Consistent marginals for the spin-½ Ising–Heisenberg J₁–J₂ chain

Each site n ∈ ℤ has a spin Sₙ of length ½ (ħ = 1), and

H = Σₙ [SᶻₙSᶻₙ₊₁ + 0.5 Sₙ·Sₙ₊₂].

Bound the ground-state energy per site, e, by requiring a cluster's density matrix to look translation invariant.

Gaps and percentages come from the printed, rounded numbers, unless stated otherwise.

On S₁…S₇, sharing each term equally among its copies gives

K = (1/6) (Sᶻ₁Sᶻ₂ + Sᶻ₂Sᶻ₃ + Sᶻ₃Sᶻ₄ + Sᶻ₄Sᶻ₅ + Sᶻ₅Sᶻ₆ + Sᶻ₆Sᶻ₇) + (1/10) (S₁·S₃ + S₂·S₄ + S₃·S₅ + S₄·S₆ + S₅·S₇),

whose translates add up to H. The sectors of K begin at −0.27293 for total Sᶻ = ±½ (35 states), −0.176 for ±3/2 (21), 0.046 for ±5/2 (7) and 0.375 for ±7/2 (1). So e ≥ −0.2730 (bounds are verified and rounded outwards). Averaged over translations, the true state has the same reduced density matrix (marginal) on S₁…S₆ and S₂…S₇, and minimizing ⟨K⟩ under that condition raises the bound to −0.2585. To see what matters, each row below requires one more operator to have the same mean on all its copies in the cluster. Each was picked for its gain and simplicity, from up to 13 tried at that step.

operator | copies' means in the previous optimal density matrix | e ≥ | part of the full gain so far | lost if only this row is dropped (from unrounded values)
Sₙ·Sₙ₊₂ | −0.66, −0.48, −0.22, −0.48, −0.66 | −0.2660 | 48% | 19%
SᶻₙSᶻₙ₊₁ | −0.10, 0.01, −0.03, −0.03, 0.01, −0.10 | −0.2603 | 88% | 35%
SᶻₙSᶻₙ₊₂ | −0.145, −0.143, −0.151, −0.143, −0.145 | −0.2589 | 97% | 12%
SˣₙSˣₙ₊₄ + SʸₙSʸₙ₊₄ | 0.181, 0.196, 0.181 | −0.2585 | 100% | 2%

The multipliers of these conditions add terms that cancel between translates. Rounded, they give the certificate

K′ = 0.129 Sᶻ₁Sᶻ₂ + 0.217 Sᶻ₂Sᶻ₃ + 0.154 Sᶻ₃Sᶻ₄ + 0.154 Sᶻ₄Sᶻ₅ + 0.217 Sᶻ₅Sᶻ₆ + 0.129 Sᶻ₆Sᶻ₇ − 0.003 S₁·S₃ + 0.11 S₂·S₄ + 0.286 S₃·S₅ + 0.11 S₄·S₆ − 0.003 S₅·S₇ + 0.245 Sᶻ₁Sᶻ₃ − 0.069 Sᶻ₂Sᶻ₄ − 0.352 Sᶻ₃Sᶻ₅ − 0.069 Sᶻ₄Sᶻ₆ + 0.245 Sᶻ₅Sᶻ₇ − 0.037 (Sˣ₁Sˣ₅ + Sʸ₁Sʸ₅) + 0.074 (Sˣ₂Sˣ₆ + Sʸ₂Sʸ₆) − 0.037 (Sˣ₃Sˣ₇ + Sʸ₃Sʸ₇).

The sectors of K′ begin at −0.25853 for total Sᶻ = ±½, −0.240 for ±3/2, −0.043 for ±5/2 and 0.375 for ±7/2. So e ≥ −0.2586. The last row's −0.2585 uses the multipliers before rounding, in a separate certificate.

Matrix-product states of bond dimension χ give e ≤ −0.198 (χ = 2), −0.230 (χ = 4), −0.234 (χ = 8) and −0.236 (χ = 16 to 32). The best product state found has −0.1458, so the correlation energy is about 0.0902. The table's three lower bounds impose no condition, equal means for the terms of H, and equal marginals. The gap from the third to −0.236 is given relative to the correlation energy.

cluster | states | no condition | terms of H | marginals | gap | time
S₁S₂S₃ | 8 | −0.375 | −0.375 | −0.375 | 154% | 0.4 s
S₁…S₄ | 16 | −0.389 | −0.375 | −0.375 | 154% | 0.03 s
S₁…S₅ | 32 | −0.309 | −0.267 | −0.265 | 32% | 0.04 s
S₁…S₆ | 64 | −0.290 | −0.265 | −0.265 | 32% | 0.06 s
S₁…S₇ | 128 | −0.2730 | −0.2603 | −0.2585 | 25% | 0.1 s
S₁…S₈ | 256 | −0.284 | −0.260 | −0.2585 | 25% | 1 s

Hence −0.2585 ≤ e ≤ −0.236. The lower bound comes from the marginals on S₁…S₈, by a separate certificate that is not printed. On S₁…S₈, operators outside H close 6% of the gap left at −0.260.

uncertified mean | optimum on 7 spins | on 8 | trial state
SᶻₙSᶻₙ₊₁ | −0.020 | −0.020 | −0.033
Sₙ·Sₙ₊₂ | −0.476 | −0.476 | −0.407
SᶻₙSᶻₙ₊₂ | −0.145 | −0.145 | −0.124
SˣₙSˣₙ₊₄ + SʸₙSʸₙ₊₄ | 0.190 | 0.190 | 0.132

The optimum has entropy 1.00 bits on S₁…S₇ but 2.00 on S₁…S₆, a drop that no translation-invariant state can have. On S₁…S₈ the drop is 1.0 bits.

With coefficient g on O = Sₙ·Sₙ₊₂, equal marginals within S₁…S₇ and freshly optimized trial states with χ ≤ 16 give:

g | e ≥ | e ≤ | product state | gap | ⟨O⟩ at the optimum | in the trial state
0.25 | −0.187501 | −0.187499 | −0.187500 | too little correlation energy | 0.250 | 0.250
0.5 | −0.2585 | −0.236 | −0.1458 | 25% | −0.476 | −0.406
0.75 | −0.381 | −0.340 | −0.201 | 29% | −0.492 | −0.427
1 | −0.504 | −0.448 | −0.260 | 30% | −0.496 | −0.434
1.5 | −0.753 | −0.666 | −0.381 | 31% | −0.498 | −0.438